Contact forces on a line: energy bounds for AAABC with masses 1 : 2 : 6

Particles on a continuous line, at zero total momentum, have H = Σpᵢ²/2mᵢ − Σgᵢⱼ δ(xᵢ − xⱼ), with ħ = 1, masses m_A = 1, m_B = 2 and m_C = 6, and couplings g_AA = 1, g_AB = 1, g_AC = 0 and g_BC = 3. Like particles are bosons. Bound the bottom E of the spectrum of AAABC, and test its stability.

Bounds given as decimals are rounded outwards (lower ones down, upper ones up), and decimal values of ε down. Percentages come from the printed numbers.

Pairs. If the kinetic energy is shared out as Σaᵢⱼpᵢⱼ², with pᵢⱼ conjugate to xᵢ − xⱼ, each attractive pair contributes at least −g²/4a. With μ the reduced mass, the naive a = 1/(8μ) drops the pairs' overall motion, and Hall and Post's a = (mᵢ + mⱼ)/(2μΣm) does not. Their optimized version also mixes spectators' momenta into each pᵢⱼ (particles are numbered alphabetically). Percentages are gaps to the best upper bound, relative to its size.
The attractive pairs AA, AB and BC get a = (1/4, 3/16, 1/12) and E ≥ 3 × (−1) + 3 × (−4/3) − 27 = −34 (240%), or a = (2/11, 9/44, 8/33) and E ≥ 3 × (−11/8) + 3 × (−11/9) − 297/32 = −1639/96 (71%). With p₁₂ = (p₁ − p₂)/2, p₁₄ = (p₁ − p₄)/2 − (45/196)(p₂ + p₃) − (341/784)p₅ and p₄₅ = (p₄ − p₅)/2 − (2/13)(p₁ + p₂ + p₃), the shares can be a = (0.4190, 0.3487, 0.3289), rounded down, and E ≥ −10.782 (7.9%).

Orderings. Cut space into the orderings of the particles, and split each contact's g into shares y and y′ for the two orderings that meet there. In one ordering, give the particles numbers u that step up by y from left to right. Completing the squares |∂ᵢΨ + 2mᵢuᵢΨ|², with Σmu shifted to 0, absorbs those shares and leaves the energy ε = −2[Σmu² − (Σmu)²/Σm], so E ≥ min ε. One choice is y = g/2. Another is Barta's, 2mᵢuᵢ = −∂ᵢ ln ψ for ψ = exp(−Σκᵢⱼ|xᵢ − xⱼ|) with κ = μg, and then ε is ψ's local energy. Mirror images are counted together.
Here κ = 1/2 (AA), 2/3 (AB), 0 (AC) and 9/2 (BC).
ordering | ε for y = g/2 | 2mu from ψ | its ε
AAABC | −302/11 | −5/3, −2/3, 1/3, −5/2, 9/2 | −59/12
AAACB | −122/11 | −5/3, −2/3, 1/3, −9/2, 13/2 | −167/12
AABAC | −58/11 | −5/3, −2/3, −23/6, 5/3, 9/2 | −301/36
AABCA | −212/11 | −5/3, −2/3, −23/6, 9/2, 5/3 | −301/36
AACAB | −16/11 | −5/3, −2/3, −9/2, 1/3, 13/2 | −167/12
AACBA | −152/11 | −5/3, −2/3, −9/2, 31/6, 5/3 | −409/36
ABAAC | −67/11 | −5/3, −31/6, 2/3, 5/3, 9/2 | −409/36
ABACA | −25/11 | −5/3, −31/6, 2/3, 9/2, 5/3 | −409/36
ACAAB | −37/11 | −5/3, −9/2, −2/3, 1/3, 13/2 | −167/12
BAAAC | −86/11 | −13/2, −1/3, 2/3, 5/3, 9/2 | −167/12
Halving is limited by AAABC, where u = (0, 1/2, 1, 3/2, 3) and E ≥ −2[239/4 − (45/2)²/11] = −302/11 (175%). Barta's choice is limited by AAACB, and gives E ≥ −167/12 (39%).

Best shares. Maximizing min ε, with y + y′ ≥ g at each contact, is a convex problem, whose solution is rounded here. The last column compares its multipliers with the orderings' probabilities in the best one-term trial state, each rounded so that they add up to 1.
ordering | y | ε | probability
AAABC | 0.5, 0.5, −0.713, 1.413 | −10.119 | 0.114 / 0.159
AAACB | 0.5, 0.5, −0.296, 1.587 | −10.131 | 0.148 / 0.154
AABAC | 0.5, −0.371, 1.713, −0.32 | −10.125 | 0.060 / 0.065
AABCA | 0.5, −0.542, 1.468, 0.32 | −10.120 | 0.213 / 0.207
AACAB | 0.5, 0.056, 0.296, 1.359 | −10.127 | 0.069 / 0.063
AACBA | 0.5, 0.006, 1.532, −0.359 | −10.130 | 0.230 / 0.207
ABAAC | −0.105, 1.371, 0.5, −0.364 | −10.129 | 0.030 / 0.027
ABACA | −0.247, 1.542, −0.006, 0.364 | −10.130 | 0.094 / 0.084
ACAAB | 0.408, −0.056, 0.5, 1.247 | −10.117 | 0.031 / 0.026
BAAAC | 1.105, 0.5, 0.5, −0.408 | −10.122 | 0.011 / 0.008
So E ≥ −10.131, and with six decimals in y, E ≥ −10.126 (1.4%, 0.09 s).

Upper bounds. The state exp(−Σ c × gap between neighbours) is continuous if each rate c depends only on the two groups that the gap separates, and an ordering then has weight Π1/c, as does its mirror image.
Barta's ψ has c = 5/3 (A|AABC), 13/2 (B|AAAC), 9/2 (C|AAAB), 7/3 (AA|ABC), 41/6 (AB|AAC), 37/6 (AC|AAB) and 2 (BC|AAA), and the weighted mean of its ε gives E ≤ −425/44. Rates (1.8, 5.9, 5.7, 2.7, 6.6, 6.6, 2.7) give −9.930, and a sum of six such terms gives −9.989 (3.1 s).

Result. The same method bounds the fragments, whose energies are the break-up thresholds. For the whole cluster, −10.126 ≤ E ≤ −9.989. The thresholds obey E(AABC) ≥ −8.234, E(AAA) + E(BC) ≥ −7.750, E(ABC) + E(AA) ≥ −7.436 and E(AAAB) ≥ −2.917, and the rest are no lower than the last, so AAABC is stable by at least 1.7.